Raising a lower bound one operator at a time: two C–C π bonds and one lone pair of the anion [C-]#CN=O with its C2–N bond stretched to 2.90 Å

The anion C₂NO⁻ (SMILES [C-]#CN=O, with its heavy atoms numbered from the left), with its C2–N bond stretched from 1.29 to 2.90 Å. It lies in the xy plane. Bond lengths in Å: C1–C2 1.26. We keep 6 electrons in 5 localized RHF/6-31G* orbitals, and freeze the other 22. Filled in the mean field: 1 = sp(C1), 2 = πz(C1–C2), 3 = π(C1–C2). Empty: 4 = πz*(C1–C2), 5 = π*(C1–C2).

Let a_p and b_p remove an up and a down electron from orbital p, and E_pq = a_p†a_q + b_p†b_q. Then H = Σ h_pq E_pq + ½ Σ (pq|rs) (E_pq E_rs − δ_qr E_ps) is defined by these rounded integrals, with h_pq = h_qp and (pq|rs) = (qp|rs) = (rs|pq). Any others are set to zero. That can drop small repulsion integrals, apart from their mean field, which we add to h. With that and the rounding, this H is only a model of the active space. Energies are in millihartree.
h11 = −2364, h22 = −2250, h33 = −2230, h44 = −2008, h55 = −2005, h13 = −23, h15 = 4, h24 = −121, h35 = −112
(11|11) = 571, (11|22) = 395, (11|33) = 371, (11|44) = 448, (11|55) = 448, (22|22) = 474, (22|33) = 432, (22|44) = 475, (22|55) = 428, (33|33) = 480, (33|44) = 439, (33|55) = 459, (44|44) = 509, (44|55) = 458, (55|55) = 491
(12|12) = 36, (13|13) = 28, (14|14) = 62, (15|15) = 64, (23|23) = 22, (24|24) = 134, (25|25) = 13, (34|34) = 20, (35|35) = 132, (45|45) = 20
(11|13) = −4, (11|15) = −8, (11|24) = 114, (11|35) = 104, (22|24) = −12, (22|35) = −10, (33|13) = 4, (33|15) = 7, (33|24) = −29, (33|35) = −38, (44|13) = 5, (44|15) = 4, (44|24) = 12, (44|35) = 7, (55|13) = 7, (55|15) = 10, (55|24) = 22, (55|35) = 22
(12|14) = 43, (12|23) = 4, (12|34) = 6, (12|45) = 2, (13|15) = 38, (13|24) = 5, (13|35) = 10, (14|23) = 3, (14|34) = 12, (14|45) = 3, (15|35) = 13, (23|34) = −5, (23|45) = 17, (24|35) = 103, (25|34) = 14, (25|45) = 3

E₀ is the lowest energy of this finite-basis H for N↑ = 3 up and N↓ = 3 down electrons. Write u_p = a_p†a_p and d_p = b_p†b_p for the occupations. ⟨H⟩ is linear in the moments, the expectation values of normal-ordered products, which make up the reduced density matrices (RDMs). As H is real, we can take the state to be real, so that a product and its adjoint have the same moment. We also average every state over exchanging up and down, so that ⟨d1⟩ = ⟨u1⟩ and so on. Minimizing ⟨H⟩ over all values of the moments that meet a chosen set of necessary conditions is a semidefinite program, and gives a lower bound (the variational 2-RDM method, or bootstrap).

The N-representability conditions that we impose are:
- Sum rules: ⟨(N↑ − 3)X⟩ = ⟨(N↓ − 3)X⟩ = 0, where X is 1, a_p†a_q or b_p†b_q.
- Box bounds: a product of occupations has a moment between 0 and 1, and any other moment is within ±0.5.
- ⟨A†A⟩ ≥ 0 for each single operator A that is a product of one or two creators or annihilators.
- The square O†O has ⟨O†O⟩ ≥ 0 for every real combination O of the operators in a chosen basis, so that their moment matrix ⟨A†B⟩ is positive semidefinite. It has a block for each way of changing N↑ and N↓, up to exchanging them: a†a (with b†b and 1), a†b, aa, ba, a†a†, a†b†, a and a†. Complete blocks give the P (pair), Q (hole pair) and G (particle–hole) conditions.

This H is small enough to diagonalize, so we do that first. To make a trial state, we take the main kets of the exact lowest state, and optimize and round their amplitudes. This trial state, which we don't normalize, gives an upper bound. In its kets, pq creates the singlet pair a_p†b_q† + a_q†b_p†, and pp creates a_p†b_p†.
ψ = 100|11 22 33⟩ − 15|11 22 55⟩ − 14|11 33 44⟩ − 6|11 24 35⟩ − 6|22 33 55⟩ − 5|22 33 44⟩ + 4|11 44 55⟩ + 3|11 23 45⟩ + 2|11 22 35⟩ − 2|11 22 44⟩ + |11 24 55⟩ + |13 22 44⟩ + |13 22 55⟩ − |22 35 44⟩ − |24 33 55⟩
Its energy is U ≈ −7618.830, and its correlation energy, counted from its first ket, is 76. The orbitals hold 1.99, 1.94, 1.93, 0.07 and 0.08 electrons, each rounded separately. By the gap we mean U minus the lower bound, and by a gain or loss a rise or fall of the lower bound. We also solve with complete blocks beforehand, and use that bound and E₀ to judge our progress and decide when to stop.

We start from 108 operators, and add 5 by a quick search that, after each solve, takes the candidate with the highest estimated gain per operator. That gives this basis:
Complete blocks: a, a†
Block a†a: all but a1†a3, a1†a5, a2†a1, a3†a1, a4†a1, a5†a1, b1†b2, b1†b3, b1†b4, b1†b5, b2†b1, b3†b1, b4†b1 and b5†b1
Block a†b: all but a1†b2, a1†b3, a1†b4, a1†b5, a2†b1, a3†b1, a4†b1 and a5†b1
Block aa: all but a2a1, a3a1, a4a1 and a5a1
Block ba: all but b2a1, b3a1, b4a1, b5a1, b1a2, b1a3, b1a4 and b1a5
Block a†a†: all but a1†a2†, a1†a3†, a1†a4† and a1†a5†
Block a†b†: all but a1†b2†, a2†b1†, a3†b1†, a4†b1† and a5†b1†
The bound is then −7647.07.

At each step we look for single operators or small groups that would rule out the current minimizer, and shortlist them, mainly by cheap estimates that use ψ. We try each candidate by solving again, and keep the one that raises the bound most per operator. Those that we show or work through are picked afterwards: the winner, and a sample that favours large gains and violations. Choices are made before rounding, and ties or very near ties are broken arbitrarily. Gains, losses and computed bounds follow from the rounded gaps, so a very small gain or loss shows as zero. Moments, matrix entries, weights and other diagnostics are each rounded from unrounded values, so they can disagree in the last digits, or show as zero when small. Numbers are computed in floating point unless they are called proved. Proved bounds are rounded outwards, and the windows between them come from the printed numbers, as do percentages. By the minimizer we mean the optimal moments, taken near their analytic centre if they aren't unique.

The dual solution is a certificate: it writes ⟨H⟩ as the bound plus nonnegative terms, such as weighted squares. A term's slack is its value in ψ, so the slacks add up to the gap and show where the bound, or ψ, falls short. In a tight certificate, an operator's square can therefore have a large weight only if the operator nearly annihilates ψ. A certificate's split into squares isn't unique, so squares that we quote in different places can come from different splits. In tables, O combines the new operators, and perhaps some already in the basis, so that its square has a negative average at the minimizer.

Step 1. The gap is 28.24. We try 25 candidates, and show 7.
The off-diagonal moments that lower the minimizer's energy most, relative to ψ, are ⟨a1†b2†b4a3⟩ = −0.5 (0.00 in ψ; coefficient 20 in ⟨H⟩, counting every term with this moment), ⟨d5a1†a5⟩ = −0.16 (0.00 in ψ; coefficient 40 in ⟨H⟩), ⟨a2†b3†b5a4⟩ = −0.101 (−0.087 in ψ; coefficient 412 in ⟨H⟩) and ⟨a1†b3†b5a5⟩ = −0.11 (−0.01 in ψ; coefficient 52 in ⟨H⟩).
add | O | ⟨O†O⟩ | in ψ | gain
a5†a1 | u3 − d2 + 0.8 d5 + 0.5 a5†a1 | −0.24 | 0.28 | 6.02
a1†b4 | a1†b4 − a3†b2 | −1.0 | 0.03 | 13.97
a4†b1 | a2†b3 − 0.4 a4†b1 | −0.23 | 0.18 | 8.74
b2a1 | b4a3 + 0.4 b2a1 | −0.22 | 0.18 | 9.57
b1a5 | b1a5 + b5a5 | −0.25 | 0.061 | 4.58
a1†b2† | a1†b2† + a3†b4† | −1.0 | 0.03 | 17.98
a2†b1† | a2†b1† + a4†b3† | −1.0 | 0.03 | 17.85
We keep a1†b2†, which puts a pair into sp(C1) and πz(C1–C2). Since a1†b2† puts an electron into the nearly full sp(C1), it nearly annihilates ψ, and its square averages to only 0.0001 there. The new certificate has a1†b2† in the square of a1†b2† + 0.67 a1†b4† + 0.25 a3†b2† + 0.11 a3†b4† + …, with weight 91, and its cross terms with a1†b2† supply all of the coefficient 20 of ⟨a1†b2†b4a3⟩ in ⟨H⟩.

Step 2. The gap is 10.26. We try 29 candidates.
Off the diagonal, the energy is lowered most by ⟨a2†b3†b5a4⟩ = −0.103 (−0.087 in ψ; coefficient 412 in ⟨H⟩), ⟨a1†b3†b5a5⟩ = −0.08 (−0.01 in ψ; coefficient 52 in ⟨H⟩) and ⟨a1†b1†b4a4⟩ = −0.074 (−0.047 in ψ; coefficient 124 in ⟨H⟩).
As a check, we then solve for each operator not yet in block a†a, with these gains: a1†a3 → 2.60; a1†a5 → 0.72; a2†a1 → 0.46; a3†a1 → 0.68; a4†a1 → 0.03; a5†a1 → 1.34; b1†b2 → 0.13; b1†b3 → 2.60; b1†b4 → 0.03; b1†b5 → 0.72; b2†b1 → 0.59; b3†b1 → 0.68; b4†b1 → 0.23; b5†b1 → 1.34.
And for each not yet in block a†b: a1†b2 → 0.07; a1†b3 → 2.32; a1†b4 → 0.78; a1†b5 → 0.15; a2†b1 → 0.03; a3†b1 → 0.19; a4†b1 → 0.01; a5†b1 → 0.11.
And for each not yet in block ba: b2a1 → 0.00; b3a1 → 0.89; b4a1 → 0.00; b5a1 → 0.16; b1a2 → 0.00; b1a3 → 0.89; b1a4 → 0.00; b1a5 → 0.16.
And for each not yet in block a†a†: a1†a2† → 0.39; a1†a3† → 0.44; a1†a4† → 0.11; a1†a5† → 0.17.
And for each not yet in block a†b†: a2†b1† → 0.04; a3†b1† → 0.85; a4†b1† → 0.10; a5†b1† → 0.26.
The best of these is also the best of our candidates. We keep a1†a3, which moves an electron from π(C1–C2) to sp(C1). Since a1†a3 puts an electron into the nearly full sp(C1), it nearly annihilates ψ, and its square averages to only 0.0061 there. The new certificate has a1†a3 in the square of d4 + 0.99 d2 − 0.77 u5 + 0.73 a1†a3 + …, with weight 183.

If a square averages to −v at the minimizer, forcing it up to zero should raise the bound by about kv²/2, where k is its stiffness. A new operator often gains more than that, since it allows other squares too. One extra solve gives the stiffness of every square: 1/k = gᵀ(∇²Φ)⁻¹g, where g is the gradient of that average with respect to the independent moments, and Φ = −μ Σ log det is the interior-point solver's barrier, summed over the blocks and scalar inequalities, at the central path's point with μ = gap/200. These estimates can be a poor guide, so we leave them out at steps where box bounds account for much of the gap, and out of a step's table, or its set of worked examples, if that has an estimate far above the gap.

Step 3. The gap is 7.66. We try 25 candidates, and show 11.
Terms with most slack, taking at most one from each block: the square of b2†b4 + 0.95 a2†a4 + 0.92 b3†b5 + 1.47 + … with weight 168 has 1.7; the square of a1†b1† + 0.46 a1†b3† + 0.21 a3†b3† + 0.15 a2†b2† + … with weight 458 has 1.2.
(a) The minimizer has ⟨d1a1†a3⟩ = 0.003 (−0.002 in ψ; coefficient −16 in ⟨H⟩) and ⟨u1⟩ = 0.987 (0.994 in ψ). For A = a1†b1, B = a1†b3, C = a5†b5 and D = a4†b4,
⟨A†A⟩ = ⟨u1⟩ − ⟨u1d1⟩ = 0.0030
⟨A†B⟩ = ⟨a1†a3⟩ − ⟨d1a1†a3⟩ = −0.0060, ⟨B†B⟩ = ⟨u3⟩ − ⟨u1d3⟩ = 0.009
⟨A†C⟩ = −⟨a1†b5†b1a5⟩ = 0.0038, ⟨B†C⟩ = −⟨a1†b5†b3a5⟩ = 0.0053, ⟨C†C⟩ = ⟨u5⟩ − ⟨u5d5⟩ = 0.015
⟨A†D⟩ = −⟨a1†b4†b1a4⟩ = 0.0017, ⟨B†D⟩ = −⟨a1†b4†b3a4⟩ = 0.003, ⟨C†D⟩ = −⟨a4†b5†b4a5⟩ = −0.008, ⟨D†D⟩ = ⟨u4⟩ − ⟨u4d4⟩ = 0.013
So O = A + 0.8B − 0.6C − 0.5D has ⟨O†O⟩ = −0.011, against 0.0067 in ψ.
Adding a1†b3 would give the enlarged matrix the lowest eigenvalue −0.0055, whose eigenvector's square has stiffness 43000, which suggests a gain of 0.65. It gains 0.97.
(b) The minimizer has ⟨d4a1†a5⟩ = 0.0120 (0.000 in ψ; coefficient 16 in ⟨H⟩), ⟨u4a1†a5⟩ = −0.0100 (0.000 in ψ; coefficient 4 in ⟨H⟩), ⟨u4d4⟩ = 0.030 (0.023 in ψ), ⟨u4⟩ = 0.043, ⟨u5⟩ = 0.0457 and ⟨u1u5⟩ = 0.0359. For O = a1†a5 + 0.6 u4 − 0.6 d4,
⟨O†O⟩ = [⟨u5⟩ − ⟨u1u5⟩] + 0.72⟨u4⟩ + 1.2⟨u4a1†a5⟩ − 1.2⟨d4a1†a5⟩ − 0.72⟨u4d4⟩ = 0.0098 + 0.0310 − 0.0120 − 0.0144 − 0.0216 = −0.0072, against 0.012 in ψ.
Adding a1†a5 would give eigenvalue −0.019 and stiffness 980, so we expect 0.18. It gains 0.31.
Gains from other candidates: a4†a1 → 0.11; b1†b2 → 0.06; b1†b3 → 0.53; b1†b5 → 0.34; a1†b4 → 0.10; a5†b1 → 0.06; b3a1 → 0.30; b1a5 → 0.33; a5†b1† → 0.44.
We keep a1†b3, which moves an electron from π(C1–C2) to sp(C1) and flips its spin.

Step 4. The gap is 6.69. We try 25 candidates, and show 9.
Slack in each block or other part of the certificate, leaving out any that rounds to zero: a†a 3.3, a†b 0.5, ba 0.1, a†a† 0.2, a†b† 2.6.
Off the diagonal, the energy is lowered most by ⟨a2†b3†b5a4⟩ = −0.098 (−0.087 in ψ; coefficient 412 in ⟨H⟩), ⟨d1a2†a4⟩ = −0.011 (−0.004 in ψ; coefficient 456 in ⟨H⟩), ⟨a2†b2†b4a4⟩ = −0.146 (−0.136 in ψ; coefficient 268 in ⟨H⟩) and ⟨a1†b1†b4a4⟩ = −0.063 (−0.047 in ψ; coefficient 124 in ⟨H⟩).
The minimizer has ⟨d5a1†a5⟩ = −0.021 (0.000 in ψ; coefficient 40 in ⟨H⟩), ⟨u5⟩ = 0.045, ⟨u1d5⟩ = 0.036 and ⟨u5d5⟩ = 0.033. For O = a1†b5 − 0.9 a5†b5,
⟨O†O⟩ = [⟨u5⟩ − ⟨u1d5⟩] + 0.81[⟨u5⟩ − ⟨u5d5⟩] + 1.8⟨d5a1†a5⟩ = 0.009 + 0.010 − 0.038 = −0.019, against 0.013 in ψ.
Adding a1†b5 would give eigenvalue −0.013 and stiffness 1300, so we expect 0.11. It gains 0.16.
Other candidates:
add | lowest eigenvector of the enlarged matrix | eigenvalue −v | eigenvector's square in ψ | k | kv²/2 | gain
a1†a5 | 0.7 a1†a5 + 0.3 d5 − 0.3 d4 − 0.2 u3 + … | −0.021 | 0.0051 | 730 | 0.16 | 0.22
a4†a1 | 0.8 b3†b4 + 0.5 a2†a5 + 0.2 b2†b3 + 0.05 a4†a1 + … | −0.0016 | 0.0030 | 26000 | 0.03 | 0.06
b4†b1 | 0.7 a1†a4 + 0.6 a3†a4 − 0.2 a2†a5 + 0.08 b4†b1 + … | −0.0059 | 0.0037 | 17000 | 0.30 | 0.31
a3†b1 | 0.6 a1†b3 + 0.5 a1†b1 + 0.3 a3†b1 + 0.3 a3†b5 + … | −0.0038 | 0.0037 | 44000 | 0.32 | 0.50
b5a1 | 0.8 b5a5 + 0.5 b5a1 + 0.4 b4a4 + 0.1 b3a3 + … | −0.012 | 0.0088 | 2200 | 0.16 | 0.37
a1†a5† | 0.7 a2†a4† + 0.6 a1†a5† + 0.4 a3†a5† | −0.0033 | 0.0012 | 15000 | 0.08 | 0.12
a3†b1† | 0.7 a3†b1† + 0.6 a1†b3† + 0.3 a1†b5† − 0.1 a2†b4† + … | −0.0037 | 0.0035 | 21000 | 0.14 | 0.27
a5†b1† | 0.6 a5†b1† + 0.5 a1†b5† + 0.4 a1†b3† + 0.2 a3†b5† + … | −0.0025 | 0.0048 | 28000 | 0.09 | 0.13
We keep a3†b1, which moves an electron from sp(C1) to π(C1–C2) and flips its spin. The new certificate has a3†b1 in the square of a1†b1 + 0.91 a1†b3 + 0.28 a3†b5 + 0.26 a3†b1 − 0.16 a5†b5 + …, with weight 138, and its cross terms with a3†b1 supply 11 of the coefficient 52 of ⟨a1†b5†b3a5⟩ in ⟨H⟩.

Step 5. The gap is 6.19. We try 25 candidates, and show 9.
(a) The minimizer has ⟨d5a1†a5⟩ = −0.0198 (0.000 in ψ; coefficient 40 in ⟨H⟩), ⟨u1d1⟩ = 0.99, ⟨u1d5⟩ = 0.036, ⟨u3d3⟩ = 0.95, ⟨u5d5⟩ = 0.0329, ⟨d1a1†a5⟩ = −0.015, ⟨a1†b1†b3a3⟩ = 0.01, ⟨a1†b5†b3a3⟩ = −0.001, ⟨a1†b1†b5a5⟩ = −0.060 and ⟨a3†b3†b5a5⟩ = −0.150. For O = b5a5 + 0.5 b5a1 + 0.16 b3a3 + 0.1 b1a1,
⟨O†O⟩ = ⟨u5d5⟩ + 0.25⟨u1d5⟩ + 0.0256⟨u3d3⟩ + 0.01⟨u1d1⟩ + ⟨d5a1†a5⟩ + 0.32⟨a3†b3†b5a5⟩ + 0.2⟨a1†b1†b5a5⟩ + 0.16⟨a1†b5†b3a3⟩ + 0.1⟨d1a1†a5⟩ + 0.032⟨a1†b1†b3a3⟩ = 0.0761 (diagonal) − 0.0811 (cross terms) = −0.0050, against 0.012 in ψ.
Adding b5a1 would give eigenvalue −0.011 and stiffness 2900, so we expect 0.18. It gains 0.48.
(b) The minimizer has ⟨u5⟩ = 0.0448 and ⟨u1u5⟩ = 0.036. For O = b1†b5 + 0.7 u5 − 0.5 d5,
⟨O†O⟩ = [⟨u5⟩ − ⟨u1u5⟩] + 0.74⟨u5⟩ + 1.4⟨d5a1†a5⟩ − 0.7⟨u5d5⟩ = 0.0088 + 0.0332 − 0.0277 − 0.0230 = −0.0087, against 0.014 in ψ.
Adding b1†b5 would give eigenvalue −0.016 and stiffness 800, so we expect 0.10. It gains 0.23.
Gains from other candidates: a1†a5 → 0.23; a4†a1 → 0.04; b1†b4 → 0.03; b4†b1 → 0.25; a1†b5 → 0.30; b1a3 → 0.17; b1a5 → 0.48.
We keep b5a1, which takes a pair from sp(C1) and π*(C1–C2).

Step 6. The gap is 5.71. We try 30 candidates, and show 8.
Terms with most slack: the square of b2†b4 + 0.96 b3†b5 + 0.9 a2†a4 + 1.74 + … with weight 177 has 1.8; the square of a1†b1† + 0.44 a1†b3† + 0.13 a3†b3† + 0.1 a5†b5† + … with weight 622 has 0.6; the square of a1†b1 + 0.76 a1†b3 + 0.19 a3†b3 + 0.18 a3†b1 + … with weight 198 has 0.43.
(a) The minimizer has ⟨a1†a5⟩ = −0.010 (0.000 in ψ; coefficient 16 in ⟨H⟩) and ⟨u5⟩ = 0.045 (0.038 in ψ). For A = a3†a5† and B = a1†a3†,
⟨A†A⟩ = 1 − ⟨u3⟩ − ⟨u5⟩ + ⟨u3u5⟩ = 0.000
⟨A†B⟩ = ⟨a1†a5⟩ − ⟨u3a1†a5⟩ = −0.011, ⟨B†B⟩ = 1 − ⟨u1⟩ − ⟨u3⟩ + ⟨u1u3⟩ = 0.003
So O = A + 0.9B has ⟨O†O⟩ = −0.017, against 0.0012 in ψ.
Adding a1†a3† would give eigenvalue −0.010 and stiffness 540, so we expect 0.03. It gains 0.03.
(b) The minimizer has ⟨a1†a5⟩ = −0.010 (0.000 in ψ; coefficient 16 in ⟨H⟩) and ⟨u5⟩ = 0.045 (0.038 in ψ). For A = a1†b5†, B = a3†b1†, C = a1†b1† and D = a1†b3†,
⟨A†A⟩ = 1 − ⟨u1⟩ − ⟨u5⟩ + ⟨u1d5⟩ = 0.0016
⟨A†B⟩ = ⟨a1†b3†b1a5⟩ = −0.0019, ⟨B†B⟩ = 1 − ⟨u1⟩ − ⟨u3⟩ + ⟨u1d3⟩ = 0.0043
⟨A†C⟩ = −⟨a1†a5⟩ + ⟨d1a1†a5⟩ = 0.0015, ⟨B†C⟩ = −⟨a1†a3⟩ + ⟨d1a1†a3⟩ = 0.0027, ⟨C†C⟩ = 1 − 2⟨u1⟩ + ⟨u1d1⟩ = 0.0084
⟨A†D⟩ = −⟨a3†a5⟩ + ⟨d1a3†a5⟩ = −0.0016, ⟨B†D⟩ = ⟨a1†b3†b1a3⟩ = 0.0000, ⟨C†D⟩ = −⟨a1†a3⟩ + ⟨d1a1†a3⟩ = 0.0027, ⟨D†D⟩ = 1 − ⟨u1⟩ − ⟨u3⟩ + ⟨u1d3⟩ = 0.0043
So O = A + 0.6B − 0.5C + 0.5D has ⟨O†O⟩ = −0.0020, against 0.0026 in ψ.
Adding a3†b1† would give eigenvalue −0.0037 and stiffness 10000, so we expect 0.07. It gains 0.18.
Gains from other candidates: a5†a1 → 0.17; b1†b5 → 0.04; b2†b1 → 0.05; b4†b1 → 0.16; a1†b5 and a5†b1 → 0.13; b1a3 → 0.18.
We keep a3†b1†, which puts a pair into sp(C1) and π(C1–C2).

Step 7. The gap is 5.53. We try 32 candidates, and show 6.
add | eigenvector | −v | in ψ | k | kv²/2 | gain
a1†a5 | 0.7 a1†a5 − 0.4 u3 + 0.4 u4 + 0.3 u2 + … | −0.0078 | 0.0049 | 600 | 0.02 | 0.03
a5†a1 | 0.6 b3†b5 − 0.5 a2†a4 + 0.4 b2†b4 + 0.04 a5†a1 + … | −0.0017 | 0.0046 | 16000 | 0.02 | 0.13
b5†b1 | 0.6 a3†a5 − 0.5 b2†b4 + 0.4 a2†a4 + 0.04 b5†b1 + … | −0.0018 | 0.0048 | 15000 | 0.02 | 0.12
b1a3 | 0.7 b4a4 + 0.7 b5a5 + 0.2 b5a1 + 0.04 b1a3 + … | −0.0018 | 0.0039 | 96000 | 0.16 | 0.15
a1†a3† | 0.7 a3†a5† + 0.7 a1†a3† + 0.09 a2†a4† | −0.010 | 0.0006 | 580 | 0.03 | 0.03
a5†b1† | 0.7 a1†b5† + 0.7 a5†b1† + 0.2 a1†b3† + 0.2 a3†b1† + … | −0.0025 | 0.0030 | 17000 | 0.05 | 0.09
We keep b1a3, which takes a pair from sp(C1) and π(C1–C2).

With 7 operators added, the bound is −7624.21 and the gap is 5.38. We stop here, because little is left to gain in this way.

To judge what completing one block would gain, we can add up kv²/2 over the negative eigenvectors that it would have at the last minimizer:
block | lowest eigenvalue | Σ kv²/2 | gain
a†a | −0.014 | 0.24 | 0.52
a†b | −0.0041 | 0.05 | 0.14
aa | 0.0027 | 0 | 0.00
ba | −0.0025 | 0.11 | 0.19
a†a† | −0.010 | 0.05 | 0.08
a†b† | −0.0021 | 0.07 | 0.13
Completing every block, which gives all of P, Q and G, would leave a gap of 4.55. Adding the T1 and T2 conditions as well, ⟨O†O + OO†⟩ ≥ 0 for every cubic O, would leave 1.372.

To see which of the first 6 choices still matter, we take each out of the final basis in turn:
operators | gain when added | loss if removed now
a1†b2† | 17.98 | 1.01
a1†a3 | 2.60 | 0.69
a1†b3 | 0.97 | 1.43
a3†b1 | 0.50 | 0.59
b5a1 | 0.48 | 0.45
a3†b1† | 0.18 | 0.15

Call an orbital full if it holds over 1.5 electrons in ψ, empty if under 0.5, and otherwise half-full. This is what the bound loses when a whole class of operators is taken out of the basis, leaving aside the constant and any linear operators:
takes electrons from | puts them into | operators | loss
full | full | 19 | 300
empty | full | 13 | 194.3
full | empty | 12 | 184.2
empty | empty | 12 | 132.8
full, full | – | 7 | 1.50
empty, full | – | 13 | 0.46
empty, empty | – | 5 | 1.50
– | full, full | 9 | 74.9
– | empty, full | 14 | 44.9
– | empty, empty | 5 | 24.15

The sum-of-squares certificate for the conditions that we chose, rounded to rational numbers and verified in exact arithmetic, proves E₀ ≥ −7624.21. These are some of its main squares:
weight | operator | slack
700 | a1†b1† + 0.18 a1†b3† + 0.17 a3†b1† + 0.08 a5†b5† + … | 0.5
240 | b2†b4 + 0.79 a2†a4 − 0.62 u3 + 1.34 + … | 1.4
143 | b3†b5 + 0.81 a3†a5 − 0.42 u2 + 0.68 + … | 0.6
84 | d2 + 0.97 d4 + 0.74 d3 − 0.77 + … | 0.2
47 | b5a5 + 0.94 b4a4 + 0.33 b5a1 + 0.18 b5a3 + … | 0.4
46 | a3†b5 + 0.95 a2†b4 + 0.55 a3†b3 + 0.48 a2†b2 + … | 0.2
To see why a1†b1† and a5†b5† go together, note that a1†b1†|22 33 55⟩ = a5†b5†|11 22 33⟩. These kets have amplitudes −6 and 100 in ψ, so they cancel in a1†b1† + 0.06 a5†b5†. Its square averages to 0.0028 in ψ, against 0.0060 for a1†b1† alone.
Note that d2|11 22 33⟩ = |11 22 33⟩. So this ket of ψ is annihilated by d2 − 1. Its square averages to 0.032 in ψ, against 1.0 for d2 alone.

With the trial state, we have proved −7624.21 ≤ E₀ ≤ −7618.82, a window of 5.39, or 7.1% of ψ's correlation energy. Our earlier diagonalization gave E₀ ≈ −7619.48, so the lower bound is off by 4.73 and the upper by 0.66.